Temple's bound for an electron and 8 charges in a centred pentagonal bipyramid

Centre 1 (charge 3) is at (0,0,0); centres 2–6 (charge −0.5) are at height z = 0, 3 from the z axis, at azimuths 0°, 72°, …, 288°; centre 7 (charge −0.5) is at (0,0,3); centre 8 (charge −0.5) is at (0,0,−3). They are held fixed. An electron in ℝ³, at distances r₁, …, r₈ from them, has H = −½Δ − 3/r₁ + 0.5/r₂ + … + 0.5/r₈ in atomic units. We enclose its ground energy E from a trial function's mean ⟨H⟩ and variance σ².

Bounds are rounded outwards (lower ones down, upper ones up), and gaps come from the printed numbers. Each basis's ⟨H⟩ and Eckart's numerator are rounded up, and ρ and Eckart's denominator down.

The point group D₅h makes the sites within {2–6} and {7,8} equivalent. The distances, which the sums use unrounded, are
site | to 1 | to 2 | to 3 | to 4 | to 5 | to 6 | to 7 | to 8 | others' charge/distance, summed | ⟨H⟩ in its 1s orbital
1 | 0 | 3 | 3 | 3 | 3 | 3 | 3 | 3 | −1.17 | −3.33
2 | 3 | 0 | 3.53 | 5.71 | 5.71 | 3.53 | 4.24 | 4.24 | 0.306 | –
7 | 3 | 4.24 | 4.24 | 4.24 | 4.24 | 4.24 | 0 | 6 | 0.327 | –

The ground state has no node, so the group leaves it unchanged, and all trial functions below are invariant too. If ρ is at most the next level of that symmetry, then ⟨(H−E)(H−ρ)⟩ ≥ 0, so E ≥ ⟨H⟩ − σ²/(ρ − ⟨H⟩) once ⟨H⟩ < ρ. Birman–Schwinger with N Sturmian shells on each of the 8 sites and a bounded tail certifies these floors under the first three such levels:
N | lowest | second | third | time
2 | −4.50 | −0.671 | −0.501 | 10 ms
4 | −4.45 | −0.243 | −0.187 | 30 ms
6 | −4.04 | −0.166 | −0.0966 | 30 ms
8 | −3.77 | −0.155 | −0.0588 | 60 ms
12 | −3.53 | −0.147 | −0.0284 | 0.4 s
15 | −3.455 | −0.1366 | −0.01871 | 1.6 s
So take ρ = −0.137.

As a first trial function u, add up
e^(−0.6r₁²) + 10e^(−3r₁²) + 10e^(−20r₁²).
With T = −½Δ and V = T − H, normalized u has ⟨T⟩ = 4.81, ⟨V⟩ = 8.07, ‖Tu‖² = 79.0, 2⟨Tu,Vu⟩ = 184.3 and ⟨V²⟩ = 139.0. So ⟨H⟩ is in [−3.26, −3.25] and σ² = ‖Hu‖² − ⟨H⟩² ≈ 79.0 − 184.3 + 139.0 − 10.6, from unrounded integrals, is at most 23.1, which gives E ≥ −3.26 − 23.1/3.113 ≥ −10.7.

Now give each site Gaussians with exponents 0.15×2.5ʲ, j = 0–31 for s, 1–10 for p, 1–6 for d and 2–4 for f, and keep their combinations of that symmetry; the interval integrals take 9.5 s. Temple uses the Ritz vector, and Lehmann's bound is Temple's maximized over the basis, which grows in j or in angular momentum, whichever gives the smaller σ². The split is the percentage of σ² within 0.05 of a site, from 0.05 to 0.5, and beyond 0.5 (uncertified).
basis | size | ⟨H⟩ | σ² ≤ | split | Temple | Lehmann | its gap/(−E)
s, j≤3 | 12 | −2.761 | 18.3 | 40/53/7 | −9.74 | −4.52 | 53%
s, j≤6 | 21 | −3.313 | 16.8 | 88/12/<1 | −8.61 | −4.44 | 34%
s, j≤10 | 33 | −3.333 | 3.51 | 100/<1/<1 | −4.44 | −3.92 | 18%
s, j≤15 | 48 | −3.333 | 0.370 | 100/<1/<1 | −3.45 | −3.44 | 3.2%
s, j≤20 | 63 | −3.3333 | 0.0379 | 99/<1/1 | −3.346 | −3.345 | 0.35%
s, j≤25 | 78 | −3.33332 | 0.00407 | 94/1/5 | −3.3346 | −3.3346 | 0.038%
s, j≤31 | 96 | −3.333325 | 0.000506 | 50/9/41 | −3.33349 | −3.33348 | 0.0047%
sp, j≤31 | 116 | −3.333325 | 0.000503 | 50/9/41 | −3.33349 | −3.33348 | 0.0047%
spd, j≤31 | 140 | −3.333327 | 0.000472 | 53/9/38 | −3.33348 | −3.33348 | 0.0046%
spdf, j≤31 | 149 | −3.333327 | 0.000468 | 53/9/38 | −3.33348 | −3.33347 | 0.0043%
In the last row Temple's bound is 0.000468/3.20 ≈ 0.00015 under ⟨H⟩, and beats the Sturmian floor −3.455.

Raising the top exponent from 139698 to 1.4×10⁷ divides σ² by 9.8 and lifts Temple's bound by 0.10, while the unrounded ⟨H⟩ moves by 1×10⁻⁷. A missing cusp costs variance in proportion to (charge × ψ)² at the site. The best ψ has |ψ| = 2.9 at {1}, |ψ| = 0.00027 at {2–6} and |ψ| = 0.00028 at {7,8}, which, counting every site, predicts shares of 100%, <1% and <1%; within 0.05 of the sites, the row s, j≤15 has 100%, <1% and <1%. In the row s, j≤3, Lehmann's vector cuts Temple's error, measured from −3.333327, 5.4-fold although only 22% of it is the wanted state; 74% is the last row's second Ritz state, at 0.00838.

Leaving out some of the 149 functions moves the two unrounded bounds as follows:
left out | ⟨H⟩ rises by | Lehmann falls by
j>10 | 9.3×10⁻⁵ | 0.58
exponents up to 0.375 | 0.00024 | 6.9×10⁻⁵
p | 3.8×10⁻⁷ | 5.7×10⁻⁷
d | 1.8×10⁻⁶ | 3.0×10⁻⁶
f | 1.7×10⁻⁷ | 6.4×10⁻⁷
those on {1} | 2.7 | 2.0
those on {2–6} | 1.9×10⁻⁶ | 4.3×10⁻⁶
those on {7,8} | 9.7×10⁻⁷ | 1.7×10⁻⁶

With ρ = −0.671 from N = 2, Temple's last gap would be 0.00018 in place of 0.00015. Lehmann's method can't use the third floor, −0.0188, as the second Ritz value, 0.008382, isn't clearly under it. By Eckart's inequality, at most (⟨H⟩ − E)/(ρ − E) ≤ 0.00015/3.19 ≤ 4.8×10⁻⁵ of the last Ritz vector's squared norm lies outside the true state. Altogether −3.33347 ≤ E ≤ −3.333327.